A bound from hypervirial identities for a quadratic-plus-cubic potential in three dimensions

(a) A particle in three dimensions has H = −∇² + V with V = r³/2 + r² (ħ²/2m = 1). E₀ is its lowest energy. Bound E₀ from below using only the relations between the moments of an eigenstate.
(b) E₀ is its lowest energy with angular momentum ℓ = 1. The rest is as in (a).
(c) E₀ is its lowest energy with angular momentum ℓ = 2. The rest is as in (a).

Bounds are rounded outwards (lower ones down, upper ones up). Gaps and percentages come from the rounded numbers as printed.

(a) The ground state has no node, so work among radial states. Here ∇²ψ = ψ″ + 2ψ′/r, with weight r².

In an eigenstate the commutator of H with rⁿ⁺¹ d/dr averages to zero. Eliminating ψ′² by the equation of motion leaves E⟨rⁿ⟩ = ⟨rⁿV + rⁿ⁺¹V′/(2n + 2)⟩ − (n(n − 1)/4)⟨rⁿ⁻²⟩. A combination of these reads E⟨w⟩ = ⟨wU⟩, and if its weight w(r) is positive then E ≥ inf U.

Here
  n = 1: E⟨r⟩ = ⟨7r⁴/8 + 3r³/2⟩
  n = 2: E⟨r²⟩ = ⟨3r⁵/4 + 4r⁴/3 − 1/2⟩
  n = 3: E⟨r³⟩ = ⟨11r⁶/16 + 5r⁵/4 − 3r/2⟩
The weight w = r³ − 13r²/5 + 9r/5 = r(r − 13/10)² + 11r/100 gives wU = 11r⁶/16 − 7r⁵/10 − 227r⁴/120 + 27r³/10 − 3r/2 + 13/10, and
  r(5r² − 13r + 9)(U − 23/12) = 55r⁶/16 − 7r⁵/2 − 227r⁴/24 + 47r³/12 + 299r²/12 − 99r/4 + 13/2 = (r − 3/5)²[(r − 4/3)²(55r²/16 + 235r/24 + 2413/240) + 151r/180 + 49/270] + 217r³/675 + 983r²/6000 ≥ 0
so E₀ ≥ 23/12 > 1.916.

Upper bound. The mean energy of any trial state is at least E₀. The state ψ = e^(−a²r²/2) has ⟨rⁿ⁺²⟩/⟨rⁿ⟩ = (n + 3)/(2a²) and ⟨r⟩ = 2/(√π·a), and kinetic energy 3a²/2. So ⟨H⟩ = 3a²/2 + 2/(√π·a³) + 3/(2a²), which has a minimum near a = 1.18, and a = 6/5 gives E₀ ≤ 54/25 + 125/(108√π) + 25/24 < 3.855.

So 1.916 ≤ E₀ ≤ 3.855, a gap of 50% of the zero-point energy. Numerically (uncertified) E₀ ≈ 3.8497. On the same scale the lower bound misses it by 50%, and the upper by 0.14%.

(b) Writing ψ = rYf(r), with Y a spherical harmonic, makes f a radial function in 5 dimensions, with ∇²f = f″ + 4f′/r and weight r⁴.

Eliminating f′² by the equation of motion leaves E⟨rⁿ⟩ = ⟨rⁿV + rⁿ⁺¹V′/(2n + 2)⟩ − (n(n − 3)(n + 3)/(4(n + 1)))⟨rⁿ⁻²⟩.

Here
  n = 1: E⟨r⟩ = ⟨7r⁴/8 + 3r³/2 + 1/r⟩
The weight w = r gives wU = 7r⁴/8 + 3r³/2 + 1/r, and
  r²(U − 23/8) = 7r⁵/8 + 3r⁴/2 − 23r²/8 + 1 = (r − 4/5)²(7r³/8 + 725r²/256 + 125r/32 + 25/16) + 87r⁴/1280 + 13r³/200 ≥ 0
so E₀ ≥ 23/8 = 2.875.

Upper bound. The state f = e^(−a²r²/2) has ⟨rⁿ⁺²⟩/⟨rⁿ⟩ = (n + 5)/(2a²) and ⟨r⟩ = 8/(3√π·a), and kinetic energy 5a²/2. So ⟨H⟩ = 5a²/2 + 4/(√π·a³) + 5/(2a²), which has a minimum near a = 1.21, and a = 5/4 gives E₀ ≤ 125/32 + 256/(125√π) + 8/5 < 6.662.

So 2.875 ≤ E₀ ≤ 6.662, a gap of 57% of the height above the bottom of the well. Numerically (uncertified) E₀ ≈ 6.6373. On the same scale the lower bound misses it by 57%, and the upper by 0.37%.

(c) Writing ψ = r²Yf(r), with Y a spherical harmonic, makes f a radial function in 7 dimensions, with ∇²f = f″ + 6f′/r and weight r⁶.

Eliminating f′² by the equation of motion leaves E⟨rⁿ⟩ = ⟨rⁿV + rⁿ⁺¹V′/(2n + 2)⟩ − (n(n − 5)(n + 5)/(4(n + 1)))⟨rⁿ⁻²⟩.

Here
  n = 1: E⟨r⟩ = ⟨7r⁴/8 + 3r³/2 + 3/r⟩
The weight w = r gives wU = 7r⁴/8 + 3r³/2 + 3/r, and
  r²(U − 5) = 7r⁵/8 + 3r⁴/2 − 5r² + 3 = (r − 1)²(7r³/8 + 13r²/4 + 45r/8 + 3) + 3r/8 ≥ 0
so E₀ ≥ 5.

Upper bound. The state f = e^(−a²r²/2) has ⟨rⁿ⁺²⟩/⟨rⁿ⟩ = (n + 7)/(2a²) and ⟨r⟩ = 16/(5√π·a), and kinetic energy 7a²/2. So ⟨H⟩ = 7a²/2 + 32/(5√π·a³) + 7/(2a²), which has a minimum near a = 1.23, and a = 5/4 gives E₀ ≤ 175/32 + 2048/(625√π) + 56/25 < 9.558.

So 5.000 ≤ E₀ ≤ 9.558, a gap of 48% of the height above the bottom of the well. Numerically (uncertified) E₀ ≈ 9.5434. On the same scale the lower bound misses it by 48%, and the upper by 0.15%.